Ising model on the sodalite net, with J₁, J₂, J₃, J₄, J₅ and h

The infinite sodalite net has sites (2,1,0), (1,2,0), (2,0,1), (0,2,1), (1,0,2), (0,1,2), repeated with periods (2,2,2), (2,−2,2) and (−2,2,2), with metric R² = x² + y² + z². Each site has a spin σ = ±1, and H = Σ J σᵢσⱼ − Σ h σᵢ, counting each pair once, with couplings labelled by symmetry class.

class | R² | example | pairs per site
1 | 2 | (2,1,0) to (1,2,0) | 2
2 | 4 | (2,−1,0) to (2,1,0) | 1
3 | 6 | (1,2,0) to (2,0,1) | 4
4 | 8 | (2,1,0) to (0,1,2) | 2
5 | 10 | (−2,1,0) to (1,2,0) | 4

Bound the ground-state energy per site, E₀, for (J₁, J₂, J₃, J₄, J₅, h) = (8, 3, 1, −1, −1, 27), (3, 1, 1, 1, 1, 17) and (5, 1, 2, 1, −1, 13).

With spatial averages M = ⟨σ⟩ and C = ⟨σᵢσⱼ⟩, the energy per site is E = 2J₁C₁ + J₂C₂ + 4J₃C₃ + 2J₄C₄ + 4J₅C₅ − hM. An inequality that holds in every state of a small cluster can be averaged over all the cluster's symmetry images. That makes it a linear constraint on these moments in any configuration, periodic or not. Below, a, b, c, … are the values on a cluster's sites, in order, and brackets give the classes of their pairs. Each step adds a constraint that the last optimum violates, and minimizes E again. The steps were picked from a wider search, with the final certificate known.

For (8, 3, 1, −1, −1, 27), E = −27M + 16C₁ + 3C₂ + 4C₃ − 2C₄ − 4C₅. Term by term, E ≥ −56 at the moments (M, C₁, C₂, C₃, C₄, C₅) = (1, −1, −1, −1, 1, 1).
On the pair a (2,1,0), b (1,2,0) [in class 1], L₁ = ⟨(1−a)(1−b)⟩ = 1 − 2M + C₁ ≥ 0. It was −2 at the last optimum; now linear programming gives E ≥ −29 at (0, −1, −1, −1, 1, 1).
On the square a (2,0,−1), b (2,−1,0), c (2,1,0), d (2,0,1) [ab, ac, bd, cd in class 1; ad, bc in 2], ⟨(a+b+c+d−1)²⟩ = 5 − 8M + 8C₁ + 4C₂ ≥ 1, as the sum is odd, so L₂ = 1 − 2M + 2C₁ + C₂ ≥ 0. It was −2; now E ≥ −24 at (1, 1, −1, −1, 1, 1).
On (1,2,0), (2,0,1) [in class 3], L₃ = ⟨(1−a)(1−b)⟩ = 1 − 2M + C₃ ≥ 0. It was −2; now E ≥ −23 at (0, −1, 1, −1, 1, 1).
On a (2,−1,0), b (2,1,0), c (1,2,0), d (3,2,0) [bc, bd in 1; ab, cd in 2; ac, ad in 5], ⟨(b+c+d−a−1)²⟩ = 5 − 4M + 4C₁ − 4C₅ ≥ 1, so L₄ = 1 − M + C₁ − C₅ ≥ 0. It was −1; now E ≥ −19 at (0, −1, 1, −1, 1, 0).
On the tetrahedron a (1,−2,0), b (2,1,0), c (2,0,1), d (1,0,2) [bc, cd in 1; ac, bd in 3; ad in 4; ab in 5], ⟨(b+c+d−a−1)²⟩ = 5 − 4M + 4C₁ − 2C₄ − 2C₅ ≥ 1, so L₅ = 2 − 2M + 2C₁ − C₄ − C₅ ≥ 0. It was −1; now E ≥ −17 at (0, −1, 1, −1, 0, 0).
On a (2,0,−1), b (2,1,0), c (1,2,0), d (3,2,0), e (2,0,1) [ab, bc, bd, be in 1; ae, cd in 2; ac, ad, ce, de in 3], ⟨(a+b+c+d+e−2)²⟩ = 9 − 20M + 8C₁ + 4C₂ + 8C₃ ≥ 1, so L₆ = 2 − 5M + 2C₁ + C₂ + 2C₃ ≥ 0. It was −1; now E ≥ −16 at (1, 1, −1, 1, 1, 1).
On (2,−1,0), (2,1,0) [in class 2], L₇ = ⟨(1−a)(1−b)⟩ = 1 − 2M + C₂ ≥ 0. It was −2; now E ≥ −31/2 at (1/2, 0, 0, 1/4, 1/2, 1/2).
The certificate is E + 31/2 = (9/2)L₁ + (3/4)L₂ + 2L₄ + 2L₅ + 2L₆ + (1/4)L₇, in which no term is negative. From above, a search of periodic cells suggests σ = −1 only at (2,1,0), (−1,2,0), (0,−2,1), (−2,0,1), (3,0,2), (0,1,2), with periods (4,4,0), (4,0,4), (0,4,4) (24-site cell). Per cell 24 of 48, 12 of 24, 36 of 96, 12 of 48 and 24 of 96 pairs are antiparallel, which matches the optimum, so E₀ = −31/2.
Relative to the ordering energy (a uniformly random configuration’s energy minus this one’s), 31/2, the gap went 261%, 87%, 55%, 48%, 23%, 9.7%, 3.2%, 0, and dropping one constraint reopens it to 29% (L₁), 9.7% (L₂), 9.7% (L₄), 9.7% (L₅), 9.7% (L₆) or 3.2% (L₇). For general couplings the multipliers are (2J₄ + 4J₅ + h − 2J₂ − 6J₃)/2 on L₁, (4J₁ + 2J₂ − 2J₃ + 2J₄ + 4J₅ − h)/4 on L₂, 2J₄ − 4J₅ on L₄, −2J₄ on L₅, 2J₃ on L₆ and (2J₂ + h − 4J₁ − 6J₃ − 2J₄ − 4J₅)/4 on L₇. Varying h alone, the proof holds for 26 ≤ h ≤ 30. Below 26 the structure is beaten by σ = −1 only where 3x + z ≡ 1, 7 mod 8 (12-site cell), with moments (1/3, −1/3, 1/3, 0, 1/3, 1/3).

For (3, 1, 1, 1, 1, 17), E = −17M + 6C₁ + C₂ + 4C₃ + 2C₄ + 4C₅. With L₁ to L₇, E ≥ −14 at (3/5, 1/5, 1/5, 1/5, −1, −1).
On (−2,1,0), (1,2,0) [in class 5], L₈ = ⟨(1−a)(1−b)⟩ = 1 − 2M + C₅ ≥ 0. It was −6/5; now E ≥ −13 at (0, −1, 1, −1/2, −1, −1).
On a (2,1,0), b (1,2,0), c (2,0,1), d (0,2,1) [ab, ac, bd in 1; ad, bc in 3; cd in 4], ⟨(a+b+c+d−1)²⟩ = 5 − 8M + 6C₁ + 4C₃ + 2C₄ ≥ 1, so L₉ = 2 − 4M + 3C₁ + 2C₃ + C₄ ≥ 0. It was −3; now E ≥ −9 at (0, 0, −1, −1/2, −1, −1).
On the sites of L₄, ⟨(a+b+c+d−1)²⟩ = 5 − 8M + 4C₁ + 4C₂ + 4C₅ ≥ 1, so L₁₀ = 1 − 2M + C₁ + C₂ + C₅ ≥ 0. It was −1; now E ≥ −26/3 at (1/3, 1/3, −1/3, −1/3, −1, −1/3).
On (2,1,0), (0,1,2) [in class 4], L₁₁ = ⟨(1−a)(1−b)⟩ = 1 − 2M + C₄ ≥ 0. It was −2/3; now E ≥ −42/5 at (1/5, 1/5, −1/5, −3/5, −3/5, −3/5).
On a (2,0,−1), b (2,−1,0), c (2,1,0), d (1,2,0), e (3,2,0), f (2,0,1), g (0,2,1), k (1,0,2), l (3,0,2), m (0,1,2), add these lines, whose means follow the arrows:
  −3(g + m) − 5(c + d + e + f + k + l) − 6(a + b) → −48M
  2(ab + ac + bf) + cd + ce + cf + dg + fk + fl + gm + km → 14C₁
  af + bc + de + kl → 4C₂
  ad + ae + bk + bl + ck + cl + df + ef → 8C₃
  cm + dk + el + fg → 4C₄
  2(ak + al + bd + be) + eg + lm → 10C₅
  dl + ek − (ag + bm) → 0, in a further class 6, with R² = 12
Over 2¹⁰ states the least sum is −20, so L₁₂ = 10 − 24M + 7C₁ + 2C₂ + 4C₃ + 2C₄ + 5C₅ ≥ 0. It was −2/5; now E ≥ −67/8 at (1/8, 1/4, −1/4, −3/4, −3/4, −3/4).
On a (1,0,−2), b (1,−2,0), c (2,1,0), d (2,0,1) [cd in 1; ac, bd in 3; ab in 4; ad, bc in 5], ⟨(a+b+c+d−1)²⟩ = 5 − 8M + 2C₁ + 4C₃ + 2C₄ + 4C₅ ≥ 1, so L₁₃ = 2 − 4M + C₁ + 2C₃ + C₄ + 2C₅ ≥ 0. It was −2; now E ≥ −31/4 at (1/4, −1/2, 1/2, −1/8, 3/4, −1/2).
The certificate is E + 31/4 = (5/4)L₁ + (1/4)L₂ + (3/16)L₉ + (3/8)L₁₂ + (17/16)L₁₃. Take σ = −1 only at (0,−1,−2), (0,3,−2), (−2,0,−1), (2,0,−1), (−1,−2,0), (3,−2,0), (−1,2,0), (1,2,0), (5,2,0), (2,0,1), (2,4,1), (0,−1,2), (0,1,2), (4,1,2), (0,5,2), (−2,0,3), (1,2,4), (2,0,5), with periods (4,4,4), (4,−4,4), (−4,4,4) (48-site cell). Per cell 72 of 96, 12 of 48, 48 of 192, 72 of 96 and 144 of 192 pairs are antiparallel, and the moments are (1/4, −1/2, 1/2, 1/2, −1/2, −1/2), so E₀ = −31/4.
Relative to the ordering energy, 31/4, the gap went 81%, 68%, 16%, 12%, 8.4%, 8.1%, 0, and dropping one constraint reopens it to 2.1% (L₉), 6.9% (L₁₂) or 8.1% (L₁₃). Dropping just L₁ or L₂ costs nothing. The simpler choice of σ = −1 only at (0,1,−2), (0,3,−2), (1,2,0), (3,2,0), (−2,0,1), (0,1,2), (0,3,2), (2,0,3), with periods (0,4,0), (4,0,4), (4,0,−4) (24-site cell) has moments (1/3, −1/3, 2/3, 1/3, −1/3, −1/3), so the certificate's nonzero term is L₂ = 1/3, and it lies (1/4)·(1/3) = 1/12 above the lower bound.

For (5, 1, 2, 1, −1, 13), E = −13M + 10C₁ + C₂ + 8C₃ + 2C₄ − 4C₅. With L₁ to L₁₃, E ≥ −38/3 at (−1/3, −1/3, −1, −1, −1/3, 1).
On the regular hexagon a (2,1,0), b (1,2,0), c (2,0,1), d (0,2,1), e (1,0,2), f (0,1,2) [ab, ac, bd, ce, df, ef in 1; ad, ae, bc, bf, cf, de in 3; af, be, cd in 4], ⟨(a+b+c+d+e+f−1)²⟩ = 7 − 12M + 12C₁ + 12C₃ + 6C₄ ≥ 1, so L₁₄ = 1 − 2M + 2C₁ + 2C₃ + C₄ ≥ 0. It was −4/3; now E ≥ −10 at (0, 0, 0, −1, 1, 1).
On a (2,0,−3), b (1,0,−2), c (3,0,−2), d (2,0,−1), e (2,−3,0), f (1,−2,0), g (3,−2,0), k (2,−1,0), l (2,1,0), m (1,2,0), o (3,2,0), p (2,3,0), r (2,0,1), s (1,0,2), t (3,0,2), u (2,0,3), add:
  a + e + p + u − 2(b + c + f + g + m + o + s + t) − 5(d + k + l + r) → −32M
  2(bd + cd + dk + dl + fk + gk + kr + lm + lo + lr + rs + rt) → 24C₁
  bc + fg + mo + st − (ad + ek + lp + ru) → 0, in class 2
  bk + bl + ck + cl + df + dg + dm + do + fr + gr + ks + kt + ls + lt + mr + or → 16C₃
  −(ak + al + br + cr + de + dp + ds + dt + er + fl + gl + km + ko + ku + lu + pr) → −16C₅
Over 2¹⁶ states the least sum is −24, so L₁₅ = 3 − 4M + 3C₁ + 2C₃ − 2C₅ ≥ 0. It was −1; now E ≥ −9 at (0, 0, −1, −1/2, 0, 1).
On a cluster of 14 sites, optimized weights (not listed), checked on all 2¹⁴ states, give L₁₆ = 45 − 68M + 45C₁ + 11C₂ + 35C₃ + 3C₄ − 27C₅ ≥ 0. It was −21/2; now E ≥ −74/9 at (4/9, 1/9, 2/9, −1/9, −1/9, 2/3).
The certificate is E + 74/9 = (14/27)L₄ + (5/27)L₆ + (16/9)L₁₄ + (20/27)L₁₅ + (2/27)L₁₆. Take σ = −1 only where 2x − y − z ≡ 0, 5, 7 mod 12 (18-site cell). Per cell 20 of 36, 8 of 18, 40 of 72, 16 of 36 and 16 of 72 pairs are antiparallel, and the moments are (1/3, −1/9, 1/9, −1/9, 1/9, 5/9), so E₀ = −74/9.
Relative to the ordering energy, 74/9, the gap went 54%, 22%, 9.5%, 0, and dropping one constraint reopens it to 0.91% (L₄), 0.61% (L₆), 37% (L₁₄), 5.0% (L₁₅) or 9.5% (L₁₆). The simpler choice of σ = −1 only where 3x + z ≡ 1, 7 mod 8 (12-site cell) has moments (1/3, −1/3, 1/3, 0, 1/3, 1/3), so the certificate's nonzero term is L₁₆ = 3, and it lies (2/27)·3 = 2/9 above the lower bound.

The searches whose results were kept took 3 s.